Counting the bound states of the well (1 + r + r²/3)e^(−r)

In the continuum in three dimensions, H = −∇² + V(r) (ħ = 1, mass ½), with V(r) = −25(1 + r + r²/3)e^(−r). For E = 0, −4 and −10, limit the number N(ℓ) of levels below E with angular momentum ℓ, and the total Σ(2ℓ + 1)N(ℓ).

Limits and their constants are rounded outwards to the digits shown (lower ones down, upper ones up), before being turned into whole counts. The tables' limits and the percentages come from the printed numbers.

In t = ln r, N(ℓ) counts the levels of −d²/dt² − q below −λ², where λ = ℓ + ½ and q = r²(E − V). At E = 0, q = 25r²(1 + r + r²/3)e^(−r), which peaks at r ≈ 3.3. As q ≤ 79.65 ≤ 9.5², only ℓ ≤ 8 can count (Hardy). Each nodal interval needs its own share of ∫q₊^p dt, where q₊ = max(q, 0) (Bargmann for p = 1, otherwise Glaser–Martin–Grosse–Thirring):
∫q₊ dt = 125, times 1/2, gives N ≤ 62.50/λ
∫q₊² dt = 109375/16 ≈ 6835.9, times 3/16, gives N ≤ 1282/λ³
∫q₊⁴ dt ≈ 3.0217×10⁷, times 945/8192, gives N ≤ 3486000/λ⁷
∫√q₊ dt ≈ 20.960, times 2/π, gives N ≤ 13.35, as V is monotonic (Calogero–Cohn)
Solvable wells in t, with y ∝ r^b, give both limits. Morse's c + A(2y − y²) has ⌈(√A − √(λ² − c))/|b| − ½⌉ levels. Pöschl and Teller's c + Ay/(1 + y)² has ⌈(√(A + b²/4) − 2√(λ² − c))/b − ½⌉ levels. A negative count means none. Interval arithmetic proves:
(a) Aimed at ℓ = 6, y = √(r/3.3) allows q ≥ −293.21 + 370(2y − y²), so N ≥ ⌈37.970 − 2√(λ² + 293.21)⌉.
(b) Aimed at ℓ = 0, y = (r/4)^(5/4) allows q ≥ −4.43 + 72(2y − y²), so N ≥ ⌈6.288 − 4√(λ² + 4.43)/5⌉.
(c) Aimed at ℓ = 6, y = (r/3.2)³ allows q ≤ 19.89 + 252y/(1 + y)², so N ≤ ⌈4.816 − 2√(λ² − 19.89)/3⌉ for λ² > 19.89.
(d) Aimed at ℓ = 0, y = (r/3.1)² allows q ≤ 324y/(1 + y)², so N ≤ ⌈8.514 − λ⌉.
The table has the three integral limits that depend on λ, which are to be rounded down, and the lettered ones, which are to be rounded up. Then come the range that all the limits prove, Calogero and Cohn's included, and the true N from a validated node count.
ℓ | p=1 | p=2 | p=4 | (a) | (b) | (c) | (d) | proved | N
0 | 125 | 10300 | 447000000 | 3.70 | 4.55 | none | 8.02 | 5–9 | 6
1 | 41.7 | 380 | 205000 | 3.59 | 4.22 | none | 7.02 | 5–8 | 6
2 | 25.0 | 82.1 | 5720 | 3.36 | 3.67 | none | 6.02 | 4–7 | 5
3 | 17.9 | 29.91 | 542 | 3.01 | 3.02 | none | 5.02 | 4–6 | 4
4 | 13.9 | 14.1 | 93.3 | 2.56 | 2.31 | 4.42 | 4.02 | 3–5 | 4
5 | 11.4 | 7.71 | 22.9 | 2.00001 | 1.57 | 2.68 | 3.02 | 3 | 3
6 | 9.62 | 4.67 | 7.12 | 1.33 | 0.82 | 1.67 | 2.02 | 2 | 2
7 | 8.34 | 3.04 | 2.62 | 0.58 | 0.05 | 0.80 | 1.02 | 1 | 1
8 | 7.36 | 2.09 | 1.09 | −0.27 | −0.72 | −0.008 | 0.02 | 0 | 0
The total, 187, is bracketed by 5 + 15 + 20 + 28 + 27 + 33 + 26 + 15 = 169 and 9 + 24 + 35 + 42 + 45 + 33 + 26 + 15 = 229. For ℓ ≤ 8, Bargmann alone allows 1086, and all the integrals 501. Numerically, as λ rises from ½, N drops at λ ≈ 1.8767, 3.2638, 4.5907, 5.8728, 7.1200 and 8.3389. These have Σλ ≈ 31.0629 and Σλ³ ≈ 1281.48, which are 50% and 99.96% of their Lieb–Thirring limits, 62.50 and 1282.

At E = −4, q = 25r²(3 + 3r + r²)e^(−r)/3 − 4r², which peaks at r ≈ 2.5 and vanishes at 4.26. As q ≤ 46.62 ≤ 7.5², only ℓ ≤ 6 can count. The integrals are about 57.507, 1851.9, 2821900 and 12.616, so N ≤ 28.76/λ, 347.3/λ³, 325600/λ⁷ and 8.04.
(a) Aimed at ℓ = 4, y = (r/2.5)^(5/4) allows q ≥ −17.96 + 64(2y − y²), so N ≥ ⌈5.900 − 4√(λ² + 17.96)/5⌉.
(b) Aimed at ℓ = 0, y = (r/2.6)^(3/2) allows q ≥ −2.85 + 47(2y − y²), so N ≥ ⌈4.070 − 2√(λ² + 2.85)/3⌉.
(c) Aimed at ℓ = 4, y = (r/2.3)⁴ allows q ≤ 13.56 + 152y/(1 + y)², so N ≤ ⌈2.623 − √(λ² − 13.56)/2⌉ for λ² > 13.56.
(d) Aimed at ℓ = 0, y = (r/2)^(5/2) allows q ≤ 0.15 + 220y/(1 + y)², so N ≤ ⌈5.454 − 4√(λ² − 0.15)/5⌉.
ℓ | p=1 | p=2 | p=4 | (a) | (b) | (c) | (d) | proved | N
0 | 57.6 | 2780 | 41700000 | 2.48 | 2.89 | none | 5.21 | 3–6 | 4
1 | 19.2 | 103 | 19100 | 2.30 | 2.56 | none | 4.30 | 3–5 | 3
2 | 11.6 | 22.3 | 534 | 1.96 | 2.05 | none | 3.48 | 3–4 | 3
3 | 8.22 | 8.11 | 50.7 | 1.50 | 1.47 | none | 2.68 | 2–3 | 2
4 | 6.40 | 3.82 | 8.72 | 0.95 | 0.86 | 1.33 | 1.87 | 1–2 | 2
5 | 5.23 | 2.09 | 2.14 | 0.34 | 0.23 | 0.59 | 1.07 | 1 | 1
6 | 4.43 | 1.27 | 0.67 | −0.31 | −0.41 | −0.05 | 0.27 | 0 | 0
The total, 71, is bracketed by 3 + 9 + 15 + 14 + 9 + 11 = 61 and 6 + 15 + 20 + 21 + 18 + 11 = 91.

At E = −10, q = 25r²(3 + 3r + r²)e^(−r)/3 − 10r², which peaks at r ≈ 1.8 and vanishes at 2.75. As q ≤ 19.56 ≤ 4.5², only ℓ ≤ 3 can count. The integrals are about 21.970, 292.57, 77797 and 7.5920, so N ≤ 10.99/λ, 54.86/λ³, 8975/λ⁷ and 4.84.
(a) Aimed at ℓ = 2, y = (r/1.8)^(3/2) allows q ≥ −5.84 + 25(2y − y²), so N ≥ ⌈17/6 − 2√(λ² + 5.84)/3⌉.
(b) Aimed at ℓ = 0, y = (r/1.8)² allows q ≥ 19(2y − y²), so N ≥ ⌈1.679 − λ/2⌉.
(c) Aimed at ℓ = 2, y = (r/1.6)⁴ allows q ≤ 4.1 + 72y/(1 + y)², so N ≤ ⌈1.680 − √(λ² − 4.1)/2⌉ for λ² > 4.1.
(d) Aimed at ℓ = 0, y = (r/1.6)^(5/2) allows q ≤ 0.2 + 80y/(1 + y)², so N ≤ ⌈3.113 − 4√(λ² − 0.2)/5⌉.
ℓ | p=1 | p=2 | p=4 | (a) | (b) | (c) | (d) | proved | N
0 | 21.98 | 439 | 1150000 | 1.18 | 1.42 | none | 2.94 | 2–3 | 2
1 | 7.33 | 16.3 | 526 | 0.93 | 0.92 | none | 1.97 | 1–2 | 2
2 | 4.40 | 3.52 | 14.8 | 0.51 | 0.42 | 0.95 | 1.15 | 1 | 1
3 | 3.14 | 1.28 | 1.40 | −0.01 | −0.08 | 0.26 | 0.34 | 0–1 | 1
The total, 20, is bracketed by 2 + 3 + 5 = 10 and 3 + 6 + 5 + 7 = 21.